The first gap of a non-separable two-dimensional optical lattice, without searching the zone

An atom in the infinite continuum has H = −(∂x² + 0.75∂y²) + V, of period 2π in each coordinate, with

V = −0.4 C₁ − 0.5 C₂ − 0.4 C₃ − 0.5 C₄
C₁ = cos x
C₂ = cos y
C₃ = cos 2x
C₄ = cos x cos y

All quantities are dimensionless, and Eₙ(k) is the nth Bloch level. Bound Δ = min E₂(k) − max E₁(k).

Bounds are rounded outwards (lower ones down, upper ones up). Percentages and bounds on Δ come from the printed numbers.

First compare with separable potentials. For factors in [−1, 1], a product falls short of 1 by at most the sum of their shortfalls, and is at most the mean of their squares. Both bounds are exact at the origin:

−1 + cos x + cos y ≤ C₄ ≤ 1/2 + (1/4) cos 2x + (1/4) cos 2y
V ≥ V₋ = −0.25 − 0.4 cos x − 0.525 cos 2x − 0.5 cos y − 0.125 cos 2y
V ≤ V₊ = 0.5 − 0.9 cos x − 0.4 cos 2x − cos y

Their bands are sums of one-dimensional bands, whose edges are periodic or antiperiodic levels. Leaving out the constants:

axis | V₋: band 1 starts above | V₋: band 2 starts above | V₊: band 1 ends below
x | −0.140 | 0.436 | −0.376
y | −0.160 | 0.407 | −0.433

So E₁ ≤ 0.5 − 0.376 − 0.433 = −0.309 and, exciting along y, E₂ ≥ −0.25 − 0.14 + 0.407 = 0.017. That proves Δ ≥ 0.326.

Next put walls at x, y = ±π. Every Bloch state is allowed by free (Neumann) walls, and every state within hard (Dirichlet) walls obeys any Bloch condition. So at all k, E₂ is at least the second free level N₂, and E₁ at most the first hard level D₁. The box's states separate by parity. Term by term, V ≥ v = −(0.4×1 + 0.5×1 + 0.4×1 + 0.5×1) = −1.8.

The factor cosⁿ(x/2) vanishes on the walls, and has ⟨−∂x²⟩ = n²/(8n − 4) and ⟨cos hx⟩ = n!²/[(n − h)!(n + h)!]. The product with n = 2 and 2 has kinetic energy 1/3 + 1/4, and ⟨C₁⟩ = 2/3, ⟨C₂⟩ = 2/3, ⟨C₃⟩ = 1/6 and ⟨C₄⟩ = 4/9. So D₁ ≤ −0.305.

N₂ is the least of the second all-even free level and the other parities' lowest ones.

In large bases of sines and cosines, Ritz's method and a Schur complement, with V ≥ −1.8 on the omitted functions, give:

walls | first function | its energy | lowest level | second level
free | 1 | 0 | [−0.418, −0.417] | [0.663, 0.664]
free | sin(y/2) | 0.4375 | [0.30373, 0.30374] | –
free | sin(x/2) | 0.45 | [0.386, 0.387] | –
free | sin(x/2) sin(y/2) | 0.7625 | [0.733, 0.734] | –
hard | cos(x/2) cos(y/2) | −0.1375 | [−0.35394, −0.35393] | –

So N₂ ≥ 0.30373, from the sin(y/2) level, D₁ ≤ −0.35393, and Δ ≥ 0.65766. Conversely, E₂ ≤ 0.30374 at k = (0, 1/2) and E₁ ≥ −0.35394 at (1/2, 1/2), so Δ ≤ 0.65768. Reflected in the walls, a box's states are Bloch states, and here the walls lose nothing within the precision. Smaller bases, with at least one function for each level, fall short of that upper bound on Δ as follows.

kinetic energy up to | free functions | N₂ ≥ | D₁ ≤ | Δ ≥ | relative shortfall | time
1 | 7 | −0.63 | −0.13 | −0.50 | 176% | 12 ms
2.5 | 13 | 0.20 | −0.32 | 0.52 | 21% | 30 ms
5 | 24 | 0.301 | −0.341 | 0.642 | 2.4% | 11 ms
10 | 44 | 0.30369 | −0.35360 | 0.65729 | 0.059% | 8 ms
20 | 82 | 0.30373 | −0.35393 | 0.65766 | 0.0030% | 12 ms

Moving one pair of walls to 0 and 2π gives N₂ ≥ −0.373 and D₁ ≤ 0.477 for x; N₂ ≥ −0.395 and D₁ ≤ 0.425 for y. Each of these fails to separate the bands.